A parabolic quantum dot with Rashba coupling

An electron in the continuum plane has H = ½π² + ½r² + ½(σ_xπ_y − σ_yπ_x), with π = p, Pauli matrices σ and ħ = m = e = 1. Enclose E, the second level with J = L_z + σ_z/2 = −1/2.

Bounds, including intermediate ones, are rounded outwards (lower ones down, upper ones up). Relative gaps and percentages come from the printed numbers.

With n₊ and n₋ circular quanta, L_z = n₊ − n₋ and the energy is 1 + n₊ + n₋. The coupling raises n₊ while turning ↑ to ↓, with the squared element 0.25(n₊ + 1), and raises n₋ while turning ↓ to ↑, with 0.25(n₋ + 1). The sector is a chain with energies aᵢ and bonds bᵢ from i to i + 1:
i | n₊, n₋, spin | aᵢ | bᵢ²
0 | 0, 0, ↓ | 1 | 0.25
1 | 0, 1, ↑ | 2 | 0.25
2 | 1, 1, ↓ | 3 | 0.5
3 | 1, 2, ↑ | 4 | 0.5
4 | 2, 2, ↓ | 5 | 0.75
5 | 2, 3, ↑ | 6 | 0.75
6 | 3, 3, ↓ | 7 | 1
7 | 3, 4, ↑ | 8 | 1

Cutting the chain gives upper bounds. For lower bounds, Cauchy–Schwarz trades each bond b of the tail for shifts −w and −b²/w of its two sites. If the tail then stays above ε, there are at most as many levels below ε as negative pivots dᵢ = aᵢ − ε − bᵢ²/dᵢ₊₁.

Keep 3 sites, with w alternating between 0.27 and 0.18 from b₂ on. Site 3 becomes 4 − 0.18 − 0.5/0.27 ≥ 1.968, and site 4 becomes 5 − 0.27 − 0.5/0.18 ≥ 1.952. Every two sites these rise by 1.1 and 0.61. At ε = 1.945:
  d₂ = 1.055 − 0.27 ≈ 0.785
  d₁ = 0.055 − 0.25/0.785 ≈ −0.26347
  d₀ = −0.945 + 0.25/0.26347 ≈ 0.0039
With one negative pivot, E ≥ 1.945. The plain cut at ε = 2.001 has
  d₂ = 0.999
  d₁ = −0.001 − 0.25/0.999 ≈ −0.25125
  d₀ = −1.001 + 0.25/0.25125 ≈ −0.0060
With two negative pivots, E ≤ 2.001.

Keep 6 sites, with w alternating between 0.16 and 0.17 from b₅ on. Site 6 becomes 7 − 0.17 − 0.75/0.16 ≥ 2.142500, and site 7 becomes 8 − 0.16 − 1/0.17 ≥ 1.957647. Every two sites these rise by 0.44 and 0.53. At ε = 1.946566:
  d₅ = 4.053434 − 0.16 ≈ 3.893434
  d₄ = 3.053434 − 0.75/3.893434 ≈ 2.86080199
  d₃ = 2.053434 − 0.5/2.86080199 ≈ 1.878657835
  d₂ = 1.053434 − 0.5/1.878657835 ≈ 0.787286546
  d₁ = 0.053434 − 0.25/0.787286546 ≈ −0.264112389
  d₀ = −0.946566 + 0.25/0.264112389 ≈ 0.00000073
With one negative pivot, E ≥ 1.946566. The plain cut at ε = 1.946582 has
  d₅ = 4.053418
  d₄ = 3.053418 − 0.75/4.053418 ≈ 2.86838897
  d₃ = 2.053418 − 0.5/2.86838897 ≈ 1.87910412
  d₂ = 1.053418 − 0.5/1.87910412 ≈ 0.78733376
  d₁ = 0.053418 − 0.25/0.78733376 ≈ −0.26410935
  d₀ = −0.946582 + 0.25/0.26410935 ≈ −0.0000044
With two negative pivots, E ≤ 1.946582.

In exact arithmetic, with gaps relative to the oscillator energy 1:
sites | first w | lower | upper | relative gap | seconds
2 | 0.33 | 1.93 | 2.21 | 0.28 | 0.04
3 | 0.27 | 1.945 | 2.001 | 0.056 | 0.04
4 | 0.18 | 1.9463 | 1.9518 | 0.0055 | 0.04
5 | 0.2 | 1.94655 | 1.94693 | 3.8e-4 | 0.04
6 | 0.16 | 1.946566 | 1.946582 | 1.6e-5 | 0.04
8 | 0.15 | 1.946566753 | 1.946566767 | 1.4e-8 | 0.05

The eigenstate's weights on sites 0 to 5 are about 0.16007, 0.57367, 0.23138, 0.03278, 0.00200 and 9.9e-5 (uncertified). They give ⟨σ_z⟩ ≈ 0.213. Second-order perturbation theory from site 1 gives 2 + 0.25/1 − 0.25/1 ≈ 2.0000, which is above the best upper bound by 5.3% of 1.

The lowest level at six values of J:
J | without the coupling | lower | upper
3/2 | 2 | 1.60820 | 1.60821
1/2 | 1 | 0.77378 | 0.77379
−1/2 | 1 | 0.77378 | 0.77379
−3/2 | 2 | 1.60820 | 1.60821
−5/2 | 3 | 2.47084 | 2.47085
−7/2 | 4 | 3.35078 | 3.35079